Bounds on the lowest ²Σ⁺ and ⁴Σ⁺ levels of Li₂H₂⁵⁺ (line with spacings R, 3R/2 and R, R = 1.25 bohr)

Three electrons move in the continuum around fixed nuclei: Li(1), Li(2), H(1) and H(2) lie on a line in that order, with spacings R, 3R/2 and R, where R = 1.25. In atomic units Ĥ = h₁ + h₂ + h₃ + 1/r₁₂ + 1/r₁₃ + 1/r₂₃, with h = −∇²/2 − 3/r_Li(1) − 3/r_Li(2) − 1/r_H(1) − 1/r_H(2). Energies omit the nuclear repulsion, 1/1.25 + 9/1.25 + 3/1.875 + 2·3/3.125 + 3/4.375 ≈ 12.206. The point group is C∞v, of whose rotations about the z axis only multiples of 45° are used to sort the states. In each of the sectors ²Σ⁺ (totally symmetric) and ⁴Σ⁺, the levels are E₀ ≤ E₁ ≤ …, with each multiplet counted once. Enclose E₀.

Bounds are rounded outwards (lower ones and ρ down, upper ones up). Percentage gaps come from the printed numbers.

The simplest bound unites the centres. With the hydrogen-like g_A = −∇²/2 − 8/r_A, h = (3/8)g_Li(1) + (3/8)g_Li(2) + (1/8)g_H(1) + (1/8)g_H(2), so dropping the repulsion and filling each g's shells gives at least −72 for doublets (1s² 2s) and −48 for quartets (1s 2s 2p). The states of h below −1.35 are counted by the eigenvalues above 1 of its Birman–Schwinger kernel. Expanding that in 2024 Sturmians, with a bound on the rest, shows that eigenvalue number 34 is at most 0.989, so there are only 33: 11×σ + 7×π + 3×δ + φ. Gaussian orbitals |i⟩ approximate those, and 4×σ + 2×π more allow for correlation. Bounds on their residuals prove h ≥ Σ eᵢ|i⟩⟨i| − 1.35(1 − P), where P projects on all 41. These are the main ones used below, with their radius about the centre of charge, their mean inverse distance from each kind of centre (which shows where they sit) and their e:

orbital | √⟨r²⟩ | ⟨1/r_Li(1)⟩ | ⟨1/r_Li(2)⟩ | ⟨1/r_H(1)⟩ | ⟨1/r_H(2)⟩ | e
1σ | 0.967 | 1.60 | 2.20 | 0.45 | 0.28 | −8.108
2σ | 1.24 | 2.31 | 1.75 | 0.41 | 0.27 | −7.009
1π | 1.43 | 0.84 | 0.94 | 0.41 | 0.27 | −3.901
3σ | 1.67 | 0.46 | 0.78 | 1.15 | 0.58 | −3.815
4σ | 1.8 | 0.84 | 0.87 | 0.40 | 0.28 | −3.213
5σ | 2.2 | 0.75 | 0.72 | 0.66 | 0.58 | −3.029
6σ | 2.5 | 0.65 | 0.58 | 0.52 | 0.59 | −2.722
1δ | 2.1 | 0.53 | 0.57 | 0.37 | 0.27 | −2.377
1φ | 3.1 | 0.36 | 0.38 | 0.30 | 0.24 | −1.586

Without repulsion a configuration has its bare energy, the sum of its e. Bazley's projection restores part of the repulsion: by Cauchy–Schwarz, 1/r₁₂ is at least the operator that is (Q r₁₂ Q)⁻¹ on a set Q of orbital pairs and 0 elsewhere. One use of it is to split Ĥ into pairs, as half the sum of hᵢ + hⱼ + 2/rᵢⱼ. Each term is then above −13.545 (³Σ⁺) as a triplet and −13.984 (¹Σ⁺) as a singlet. That gives (3/4)(−13.545 − 13.984) ≥ −20.647 for doublets, which have on average 3/2 pairs of each kind, and (3/2)(−13.545) ≥ −20.318 for quartets, whose three pairs are all triplets. With the three projected repulsions kept together, a state with an electron outside P is only known to lie above the other two electrons' bound plus that electron's −1.35. That is a ceiling on the bounds, at −15.002 − 1.35 = −16.352 for doublets and −14.321 − 1.35 = −15.671 for quartets. With all pairs in Q, the sectors with the lowest bounds are:

sector | lowest configuration | bare | configurations | E₀ ≥
²Σ⁺ | (1σ)² 2σ | −8.108 − 8.108 − 7.009 = −23.225 | 2785 | −19.959
²Π | (1σ)² 1π | −8.108 − 8.108 − 3.901 = −20.117 | 3942 | −17.393
²Δ | (1σ)² 1δ | −8.108 − 8.108 − 2.377 = −18.593 | 2810 | −16.415
²Φ | (1σ)² 1φ | −8.108 − 8.108 − 1.586 = −17.802 | 1798 | ceiling
⁴Σ⁺ | 1σ 2σ 3σ | −8.108 − 7.009 − 3.815 = −18.932 | 1175 | −17.165
⁴Π | 1σ 2σ 1π | −8.108 − 7.009 − 3.901 = −19.018 | 1851 | −16.747
⁴Δ | 1σ 2σ 1δ | −8.108 − 7.009 − 2.377 = −17.494 | 1300 | −15.744
⁴Φ | 1σ 2σ 1φ | −8.108 − 7.009 − 1.586 = −16.703 | 819 | ceiling
⁴Σ⁻ | 1σ (1π)² | −8.108 − 3.901 − 3.901 = −15.910 | 915 | ceiling

The next bare energies in ²Σ⁺ are 1σ (2σ)² at −22.126, (1σ)² 3σ at −20.031 and (1σ)² 4σ at −19.429. The next bare energies in ⁴Σ⁺ are 1σ 2σ 4σ at −18.330, 1σ 2σ 5σ at −18.146 and 1σ 2σ 6σ at −17.839. With Q limited to pairs of the lowest orbitals (55 s in all), the ceiling and the first two levels' bounds are:

orbitals | ²Σ⁺ ceiling | E₀ ≥ | E₁ ≥ | ⁴Σ⁺ ceiling | E₀ ≥ | E₁ ≥
2 | −16.451 | −20.246 | −19.269 | −15.729 | −18.195 | −17.593
4 | −16.444 | −20.238 | −19.267 | −15.729 | −18.195 | −17.593
5 | −16.435 | −20.219 | −19.249 | −15.722 | −17.586 | −17.402
7 | −16.418 | −20.165 | −19.173 | −15.707 | −17.226 | −17.080
12 | −16.415 | −20.143 | −19.145 | −15.703 | −17.217 | −16.491
18 | −16.405 | −20.123 | −19.122 | −15.697 | −17.205 | −16.469
33 | −16.402 | −20.107 | −19.099 | −15.695 | −17.199 | −16.461
37 | −16.370 | −20.055 | −19.056 | −15.683 | −17.182 | −16.435
41 | −16.352 | −19.959 | −18.924 | −15.671 | −17.165 | −16.412

For a normalized ψ of K symmetrized correlated Gaussians, λ = ⟨Ĥ⟩ is an upper bound and r = (Ĥ − λ)ψ is the residual. If λ < ρ ≤ E₁, then (Ĥ − E₀)(Ĥ − ρ) ≥ 0, which gives Temple's E₀ ≥ λ − ‖r‖²/(ρ − λ). Even with half its kinetic energy, h is certified to stay above −14.2. So with T the electrons' kinetic energy and any s > 0, Ĥ + c ≥ (T + s)/2 for c = 42.6 + s/2. Dividing the product by Ĥ + c discounts the residual's short wavelengths, and gives the weighted bound E₀ ≥ λ − μ(ρ + c)/(ρ − λ) for a certified μ ≥ 2⟨r|(T + s)⁻¹|r⟩. Both norms are rounded up far enough to cover the rounding of λ.

²Σ⁺ has ρ = −18.924, s = 10 and c = 47.6:

K | λ | ‖r‖² | μ | Temple's bound | weighted bound | seconds
4 | −19.036 | 60.1 | 0.751 | −555.7 | −211.319 | 0.4
8 | −19.528 | 42.6 | 0.317 | −90.1 | −34.579 | 0.8
16 | −19.651 | 31.5 | 0.126 | −63.0 | −24.621 | 1.7
32 | −19.708 | 19.5 | 0.0402 | −44.6 | −21.179 | 5.0
64 | −19.724 | 11.6 | 0.0119 | −34.3 | −20.151 | 16
128 | −19.7285 | 5.21 | 0.00257 | −26.21 | −19.8202 | 50
256 | −19.7295 | 2.69 | 0.000551 | −23.07 | −19.7492 | 210

In the last row ρ − λ = 0.8055, so the weighted bound subtracts 0.000551·28.676/0.8055 ≤ 0.0197.

⁴Σ⁺ has ρ = −16.412, s = 10 and c = 47.6:

K | λ | ‖r‖² | μ | Temple's bound | weighted bound | seconds
4 | −16.800 | 41.8 | 0.380 | −124.6 | −47.345 | 0.3
8 | −16.967 | 28.4 | 0.135 | −68.2 | −24.554 | 0.7
16 | −17.038 | 21.7 | 0.0751 | −51.8 | −20.780 | 1.5
32 | −17.078 | 13.7 | 0.0315 | −37.7 | −18.554 | 4.2
64 | −17.091 | 8.28 | 0.0103 | −29.3 | −17.565 | 15
128 | −17.096 | 4.40 | 0.00237 | −23.53 | −17.205 | 57
256 | −17.0971 | 2.39 | 0.000516 | −20.59 | −17.1206 | 200

In the last row ρ − λ = 0.6851, so the weighted bound subtracts 0.000516·31.188/0.6851 ≤ 0.0235.

Here are the lower bounds together. In brackets is each one's gap to the best upper bound, relative to the ionization energy (the ion's ground energy, from a separate trial function, less this level's upper bound: −14.910 + 19.729 = 4.819 for ²Σ⁺) and the mean electron repulsion (1.667 for ⁴Σ⁺).

method | ²Σ⁺ | ⁴Σ⁺
united centres | −72 (1085%) | −48 (1854%)
bare | −23.225 (73%) | −18.932 (110%)
pairs | −20.647 (19%) | −20.318 (193%)
Bazley, 41 orbitals | −19.959 (4.8%) | −17.165 (4.1%)
Temple | −23.07 (69%) | −20.59 (210%)
weighted | −19.7492 (0.41%) | −17.1206 (1.4%)
E₀ ∈ | [−19.7492, −19.7295] | [−17.1206, −17.0971]

⁴Σ⁺ − ²Σ⁺ is in [2.6089, 2.6521], and the first row whose bound on ⁴Σ⁺ proves that order is "bare". Adding at least 12.205 for the centres puts ²Σ⁺ above −7.545, at least 4.177 above separated ground-state Li⁺ + Li²⁺ + H⁺ + H⁺ (at most −(3 − 5/16)² − 9/2 ≤ −11.722, by a screened 1s² trial function). Adding at least 12.205 for the centres puts ⁴Σ⁺ above −4.916, at least 4.584 above separated ground-state Li²⁺ + Li²⁺ + H + H⁺ (−9/2 − 9/2 − 1/2 = −9.5). The lowest doublet is ²Σ⁺, as the same methods give ²Π ≥ −17.393, ²Δ ≥ −16.415 and at least −16.352 in every other sector. The lowest quartet is ⁴Σ⁺, as the same methods give ⁴Π ≥ −16.747, ⁴Δ ≥ −15.744 and at least −15.671 in every other sector. The last trial functions have these means, which are not bounds (Σ runs over the electrons or their pairs, and equivalent centres are averaged):

state | kinetic energy | r₁₂ | Σ1/rᵢⱼ | Σ1/r_Li(1) | Σ1/r_Li(2) | Σ1/r_H(1) | Σ1/r_H(2)
²Σ⁺ | 12.197 | 1.21 | 3.239 | 5.271 | 5.735 | 1.311 | 0.836
⁴Σ⁺ | 10.857 | 2.25 | 1.667 | 4.235 | 4.480 | 2.137 | 1.337